Consistent marginals for the spin-(3/2, ½) XXZ chain

Each cell n ∈ ℤ has spins aₙ and bₙ of lengths 3/2 and ½ (ħ = 1), and

H = Σₙ [aˣₙbˣₙ + aʸₙbʸₙ + bˣₙaˣₙ₊₁ + bʸₙaʸₙ₊₁ + 0.5 (aᶻₙbᶻₙ + bᶻₙaᶻₙ₊₁)].

Bound the ground-state energy per cell, e, by requiring a cluster's density matrix to look translation invariant.

Gaps and percentages come from the printed, rounded numbers, unless stated otherwise.

On the consecutive sites a₁, b₁, a₂, b₂, a₃ (written a₁…a₃), sharing each term equally among its copies gives

K = (1/2) (aˣ₁bˣ₁ + aʸ₁bʸ₁ + aˣ₂bˣ₂ + aʸ₂bʸ₂ + bˣ₁aˣ₂ + bʸ₁aʸ₂ + bˣ₂aˣ₃ + bʸ₂aʸ₃) + (1/4) (aᶻ₁bᶻ₁ + aᶻ₂bᶻ₂ + bᶻ₁aᶻ₂ + bᶻ₂aᶻ₃),

whose translates add up to H. The lowest sectors of K begin at −1.830724 for total Sᶻ = ±½ (46 states), −1.784 for ±3/2 (38) and −1.683 for ±5/2 (25). So e ≥ −1.83073 (bounds are verified and rounded outwards). Averaged over translations, the true state has the same reduced density matrix (marginal) on a₁b₁a₂ and a₂b₂a₃, and minimizing ⟨K⟩ under that condition raises the bound to −1.82638. To see what matters, each row below requires one more operator to have the same mean on all its copies in the cluster. Each was picked for its gain and simplicity, from up to 13 tried at that step. Any last rows that gained almost nothing are left out.

operator | copies' means in the previous optimal density matrix | e ≥ | part of the full gain so far | lost if only this row is dropped (from unrounded values)
aˣₙbˣₙ + aʸₙbʸₙ | −0.866, −0.823 | −1.82841 | 53% | 1%
(aᶻₙ)² | 0.59, 0.67, 0.57 | −1.82704 | 85% | 32%
bˣₙaˣₙ₊₁ + bʸₙaʸₙ₊₁ | −0.836, −0.846 | −1.82677 | 91% | 3%
{bₙ·aₙ, aₙ·aₙ₊₁} (anticommutator) | −4.340, −4.328 | −1.82675 | 91% | 2%
{aₙ·aₙ₊₁, aₙ₊₁·bₙ} (anticommutator) | −4.324, −4.343 | −1.82670 | 93% | 2%
aᶻₙbᶻₙ(aᶻₙ₊₁)² | −0.029, −0.033 | −1.82667 | 93% | 0.7%

The multipliers of these conditions add terms that cancel between translates. Rounded, they give the certificate

K′ = 0.47 (aˣ₁bˣ₁ + aʸ₁bʸ₁) + 0.53 (aˣ₂bˣ₂ + aʸ₂bʸ₂) + 0.57 (bˣ₁aˣ₂ + bʸ₁aʸ₂) + 0.43 (bˣ₂aˣ₃ + bʸ₂aʸ₃) + 0.25 aᶻ₁bᶻ₁ + 0.25 aᶻ₂bᶻ₂ + 0.25 bᶻ₁aᶻ₂ + 0.25 bᶻ₂aᶻ₃ − 0.02 (aᶻ₁)² + 0.04 (aᶻ₂)² − 0.02 (aᶻ₃)² − 0.01 {b₁·a₁, a₁·a₂} + 0.01 {b₂·a₂, a₂·a₃} + 0.01 {a₁·a₂, a₂·b₁} − 0.01 {a₂·a₃, a₃·b₂} + 0.02 aᶻ₁bᶻ₁(aᶻ₂)² − 0.02 aᶻ₂bᶻ₂(aᶻ₃)².

The lowest sectors of K′ begin at −1.82677 for total Sᶻ = ±½, −1.794 for ±3/2 and −1.715 for ±5/2. So e ≥ −1.82677. The last row's −1.82667 uses the multipliers before rounding, and the full −1.82638 uses all the conditions, in separate certificates.

Matrix-product states of bond dimension χ give e ≤ −1.784 (χ = 2), −1.795 (χ = 4), −1.796 (χ = 8) and −1.797 (χ = 16 to 32). The best product state found has −1.500, so the correlation energy is about 0.297. The table's three lower bounds impose no condition, equal means for the terms of H, and equal marginals. The gap from the third to −1.797 is given relative to the correlation energy.

best cluster tried of each length | states | no condition | terms of H | marginals | gap | time
a₁b₁a₂ | 32 | −1.862 | −1.862 | −1.862 | 22% | 0.06 s
a₁…b₂ | 64 | −1.931 | −1.862 | −1.862 | 22% | 0.09 s
a₁…a₃ | 256 | −1.83073 | −1.827 | −1.82638 | 9.9% | 0.3 s
a₁…b₃ | 512 | −1.880 | −1.82634 | −1.824 | 9.1% | 0.6 s
b₁…b₄ | 1024 | −1.908 | −1.821 | −1.818 | 7.1% | 5 s

Hence −1.818 ≤ e ≤ −1.797. The lower bound comes from the marginals on b₁…b₄, by a separate certificate that is not printed. On b₁…b₄, operators outside H close 13% of the gap left at −1.821.

uncertified mean | optimum on 5 spins | on 7 | trial state
aˣₙbˣₙ + aʸₙbʸₙ | −0.842 | −0.838 | −0.824
bˣₙaˣₙ₊₁ + bʸₙaʸₙ₊₁ | −0.842 | −0.838 | −0.824
aᶻₙbᶻₙ | −0.143 | −0.141 | −0.148
bᶻₙaᶻₙ₊₁ | −0.143 | −0.141 | −0.148
(aᶻₙ)² | 0.633 | 0.642 | 0.684
{bₙ·aₙ, aₙ·aₙ₊₁} | −4.333 | −4.249 | −4.159
{aₙ·aₙ₊₁, aₙ₊₁·bₙ} | −4.333 | −4.249 | −4.159
aᶻₙbᶻₙ(aᶻₙ₊₁)² | −0.030 | −0.029 | −0.061

The optimum has entropy 1.00 bits on a₁…a₃ but 1.88 on a₁b₁a₂, a drop that no translation-invariant state can have. On b₁…b₄ the drop is 0.90 bits.

With coefficient g on O = aᶻₙbᶻₙ + bᶻₙaᶻₙ₊₁, equal marginals within a₁…b₃ and freshly optimized trial states with χ ≤ 16 give:

g | e ≥ | e ≤ | product state | gap | ⟨O⟩ at the optimum | in the trial state
0.25 | −1.757 | −1.726 | −1.500 | 14% | −0.261 | −0.265
0.5 | −1.824 | −1.797 | −1.500 | 9.1% | −0.278 | −0.296
0.75 | −1.896 | −1.875 | −1.500 | 5.6% | −0.295 | −0.335
1 | −1.9716 | −1.9672 | −1.5000 | 0.94% | −0.657 | −0.922
1.5 | −2.57541 | −2.57444 | −2.25000 | 0.30% | −1.294 | −1.297